Is there a gap in a four-state chain with the moves 02 ↔ 20, 03 ↔ 22 and 11 ↔ 30?

Each site of an infinite chain has the states |0⟩, |1⟩, |2⟩, |3⟩, and H = Σhᵢ, where hᵢ acts on 2 consecutive sites as P₁ + P₂ + P₃ + 2P₄, with orthogonal projectors on
P₁: |02⟩ − |20⟩
P₂: 2|03⟩ − 3|22⟩
P₃: 2|11⟩ − 3|30⟩
P₄: |32⟩
Bound Δ, the infimum of the positive spectrum over all finite defects and domain walls between zero-energy states.

Lower bounds on the levels εₘ are rounded down.

The moves conserve the count N(1) + N(2) + 2N(3). Up to period 3, the repeating patterns on which no term acts are 0, 3, 01, 12, 13, 001, 123 and 133.

On 3 sites, h₁+h₂ splits the strings on which it acts into connected classes:
002 020 200: [[1,−1,0], [−1,2,−1], [0,−1,1]]/2, eigenvalues 0, 1/2, 3/2
003 011 022 030 202 220: [[8,0,−12,0,0,0], [0,8,0,−12,0,0], [−12,0,31,0,−13,0], [0,−12,0,26,0,−12], [0,0,−13,0,26,−13], [0,0,0,−12,−13,31]]/26, characteristic polynomial x(x − 1)(8788x⁴ − 35152x³ + 42575x² − 14846x + 804), eigenvalues 0, 0.0660, 0.468, 1, 1.53, …
021 201 (and 7 more with this spectrum): [[1,−1], [−1,1]]/2, eigenvalues 0, 1
023 032 203 222: [[13,0,−13,0], [0,60,0,−12], [−13,0,21,−12], [0,−12,−12,36]]/26, characteristic polynomial 169x⁴ − 845x³ + 1310x² − 654x + 36, eigenvalues 0.0626, 0.877, 1.54, 2.52
111 130 301: [[8,−6,−6], [−6,9,0], [−6,0,9]]/13, eigenvalues 0, 9/13, 17/13
112 302 320: [[8,−12,0], [−12,31,−13], [0,−13,65]]/26, characteristic polynomial 26x³ − 104x² + 95x − 8, eigenvalues 0.0936, 1.23, 2.68
113 303 322: [[4,−6,0], [−6,13,−6], [0,−6,35]]/13, characteristic polynomial 169x³ − 676x² + 575x − 32, eigenvalues 0.0598, 1.12, 2.82
132 (and 4 more with this spectrum): 2

Lower bounds. Let εₘ be the least nonzero level of m consecutive terms with open ends. Terms more than 1 apart commute, so their products are ≥ 0, and ‖h‖ ≤ 2. Squaring the block and adding its translates, as Knabe did, then gives Δ ≥ (mεₘ − 2)/(m − 1), which no length below makes positive. A semidefinite program also looks for a γ for which H² − γH splits into positive m-term pieces and positive distant products, so Δ ≥ γ.
m | largest matrix | εₘ ≥ | in the class of | unknowns in the program | γ | seconds
2 | 6 | 0.0597 | 113 | 4 | fails (≈ −1.0) | 0.04
3 | 15 | 0.0157 | 1103 | 56 | fails (≈ −0.15) | 0.1
4 | 43 | 0.0127 | 00033 | – | not run | 0.1
5 | 118 | 0.00852 | 000313 | – | not run | 0.4

Upper bounds. H maps a finite defect in such patterns only to other shapes and positions of it, and any positive level among these is at least Δ (z is the Bloch phase per step, tried at ±1). A search of hundreds of defects for low levels gave these examples:
- …333 23 000… and …333 211 000… form a closed class, which stays in place. On it 13H = [[35,−6], [−6,30]]. Here the lowest level is 2.
- …333 000… and …333 11 000… form a closed class, which stays in place. On it 13H = [[9,−6], [−6,4]]. Here there is 1 zero mode, and the next level is 1.
- …000 2 000… only hops, in steps of 1. On it 2H = 2 − z − z⁻¹. Its rank is 0 at z = 1 but 1 at z = −1. So a band rises continuously from zero, as about 0.50 times the squared change in wave number.

Hence Δ = 0, and no block of any length could give a positive bound.